A band-filling lower bound for the attractive Hubbard model on the diamond lattice at n = 1/2

Spin-½ electrons move on an infinite three-dimensional lattice with sites A and B in each cell. Each cell's bonds, with the far end's cell offset in brackets, are A–B, B–A(1,0,0), B–A(0,1,0), B–A(0,0,1). Each site has four bonds.

  H = −Σ_bonds t T_ij + Σ_sites U d_i,

with T_ij = Σ_σ (c†_iσ c_jσ + h.c.), n_i = n_i↑ + n_i↓ and d_i = n_i↑ n_i↓. Here t = 1 and U = −2. There are n = 1/2 electrons per site, or 1 per cell, and e is the ground-state energy per site. How well does Pauli's principle for the Hubbard operators bound e?

Bounds are rounded outwards (lower ones down, upper ones up). Gaps and percentages come from the printed numbers.

All sites are equivalent, so a ground state averaged over lattice symmetries and spin rotations has ⟨n_iσ⟩ = 1/4. Split c_σ into ξ_σ = c_σ(1 − n_−σ) and η_σ = c_σ n_−σ. Their mean anticommutators are 3/4 and 1/4, with no cross term. On a site Σ_σ η†η = 2d and ξ†η = 0, so for any μ and λ, H − μN is a quadratic form in (ξ, η). Each level ε of the hopping matrix gives it the block [[ε − μ, ε − λ], [ε − λ, ε − μ − 1]]. Since 0 ≤ A†A ≤ {A, A†} for any sum A of these operators, the matching block of occupations lies between 0 and diag(3/4, 1/4). Its least energy f is the sum of the negative eigenvalues of that diagonal matrix times the form's block. They solve E² − τE + D = 0, with τ the product's trace and D its determinant. With both spins,
  e ≥ 0.5μ + 2 avg f(ε),
where avg is the mean over the levels.

At wave vector k the levels solve ε² − 4 − 2 cos k₁ − 2 cos k₂ − 2 cos k₃ − 2 cos(k₁ − k₃) − 2 cos(k₁ − k₂) − 2 cos(k₂ − k₃) = 0. Let w sum the products of t over the walks of j steps from A to each site. By j:
    1: 1 on B(−1,0,0), B(0,−1,0), B(0,0,−1), B. Σw² = 4.
    2: 4 on A; 1 on A(−1,0,0), A(−1,0,1), A(−1,1,0), A(0,−1,0), A(0,−1,1), A(0,0,−1), A(0,0,1), A(0,1,−1), A(0,1,0), A(1,−1,0), A(1,0,−1), A(1,0,0). Σw² = 28.
    3: 7 on 4 sites; 2 on 12 sites; 1 on 12 sites. Σw² = 256.
    4: 28 on A; 12 on 12 sites; 4 on 6 sites; 2 on 24 sites; 1 on 12 sites. Σw² = 2716.
    5: 64 on 4 sites; 30 on 12 sites; 17 on 12 sites; 6 on 16 sites; 3 on 24 sites; 2 on 12 sites; 1 on 12 sites. Σw² = 31504.
    6: 256 on A; 141 on 12 sites; 72 on 6 sites; 42 on 24 sites; 24 on 12 sites; 9 on 24 sites; 6 on 8 sites; 3 on 48 sites; 1 on 12 sites. Σw² = 387136.
The moment M_j = avg ε^j is (−1)^j w at the start, and M_2j = Σw². So M_2 = 4, M_4 = 28, M_6 = 256 and M_8 = 2716, and odd ones vanish.

A site's |t| add up to 4, so x = ε/4 lies in [−1, 1], and any polynomial p(x) ≤ f there gives a bound. It suffices that p ≤ 0, p ≤ τ and p² − τp + D ≥ 0, which exact root isolation confirms. The mean of x^j is M_j/4^j, shown rounded where it is long.
  μ = −1.5, λ = −0.9: τ = ε + 1.25, D = 0.0375ε − 0.01125, p = −1.71x² + 0.984x − 0.142, and −0.75 + 2(−0.142 − 1.71 × 0.25) gives e ≥ −1.8890.
  μ = −2.2, λ = −1.6: τ = ε + 1.95, D = 0.0375ε + 0.015, p = −1.08x⁴ + 1.402x³ − 0.443x² − 0.008x − 0.001, and −1.1 + 2(−0.001 − 0.443 × 0.25 − 1.08 × 0.10938) gives e ≥ −1.5598.
  μ = −2.1, λ = −1.5: τ = ε + 1.85, D = 0.0375ε + 0.01125, p = 1.667x⁶ − 0.929x⁵ − 2.543x⁴ + 2.115x³ − 0.223x² − 0.079x − 0.009, and −1.05 + 2(−0.009 − 0.223 × 0.25 − 2.543 × 0.10938 + 1.667 × 0.0625) gives e ≥ −1.5275.
For the last, with each entry rounded from its exact value:
ε | τ | D | roots | f | p
−4 | −2.150 | −0.139 | −2.213, 0.063 | −2.213 | −2.215
−3 | −1.150 | −0.101 | −1.232, 0.082 | −1.232 | −1.255
−2 | −0.150 | −0.064 | −0.338, 0.188 | −0.338 | −0.393
−1 | 0.850 | −0.026 | −0.030, 0.880 | −0.030 | −0.045
0 | 1.850 | 0.011 | 0.006, 1.844 | 0 | −0.009
1 | 2.850 | 0.049 | 0.017, 2.833 | 0 | −0.020
2 | 3.850 | 0.086 | 0.023, 3.827 | 0 | −0.002
3 | 4.850 | 0.124 | 0.026, 4.824 | 0 | −0.030
4 | 5.850 | 0.161 | 0.028, 5.822 | 0 | −0.001

Upper bounds come from trial states. Uncorrelated sites, filled at random so as to minimize just the on-site terms, have energy −0.5. A BCS state (on-site pair amplitudes up to 0.15) gives e ≤ −1.3879. Separate rods holding 3/4 of the bonds, in matrix-product states of bond dimension 50, give e ≤ −1.2426. A gap is the distance from a lower bound to −1.3879, relative to the energy −0.5 + 1.3879 = 0.8879 gained over the uncorrelated sites.

Higher degrees use longer walks:
highest degree allowed | μ | λ | lower bound | gap | seconds
2 | −1.5 | −0.9 | −1.8890 | 56% | 0.2
4 | −2.2 | −1.6 | −1.5598 | 19% | 0.2
6 | −2.1 | −1.5 | −1.5275 | 16% | 0.2
8 | −2.02 | −1.48 | −1.5030 | 13% | 0.2
12 | −2.05 | −1.5 | −1.4803 | 10% | 0.3
16 | −2.06 | −1.52 | −1.4754 | 9.9% | 0.5
24 | −2.05 | −1.51 | −1.4720 | 9.5% | 0.8

Bounding the two parts of H separately gives −1.2650 for the free band (at degree 24) and −0.5 for the on-site term, or −1.7650 together, a gap of 42%. The table's last row closes 78% of that. With λ = μ, so that no multiple of ξ†η = 0 is added to H − μ Σ c†c, degree 24 gives −1.6826 in place of −1.4720.

Anderson's bound instead spreads one cell of H − μN over equivalent terms of an operator h on the sites A000 B000 A001 B001 A010 A100, numbered from 1, and takes its lowest level over all particle numbers. Sites are named by position, so B100 is site B of cell (1,0,0). The best weights, at μ = −2.27, round to
  h = −2.11(T_12 + T_25 + T_26)/3 − 1.34 T_23 − 0.55 T_34 − 3 d_2 − 1.11 d_3 + 0.11 d_4 + 2.94 n_2 + 1.33 n_3 + 0.27 n_4.
With 0, 1, 2, … electrons the lowest levels are about 0.00, −0.61, −1.408, −1.408, −1.408, −1.408, −1.408, −1.407, −1.403, −0.59, 0.14, 3.17, 5.08. The proved minimum gives e ≥ [−1.4080 − 2.27]/2 = −1.8390. A separate certificate, not shown, has less rounded coefficients, and its own minimum over all particle numbers gives −1.8382.
Below, U varies, and new upper bounds are from mean-field states.
U | separate parts | degree 24 | cluster | upper bound
−0.5 | −1.3900 | −1.3022 | −1.7150 | −1.2835
−1 | −1.5150 | −1.3503 | −1.7520 | −1.3148
−2 | −1.7650 | −1.4720 | −1.8382 | −1.3879
−4 | −2.2650 | −1.7773 | −2.0578 | −1.6198
−8 | −3.2650 | −2.5254 | −2.6556 | −2.3557
The cluster never beats the degree-24 bound here.

Result: −1.4720 ≤ e ≤ −1.3879, a gap of 9.5%. The lower bound comes from band filling at degree 24, by a separate certificate that is not shown.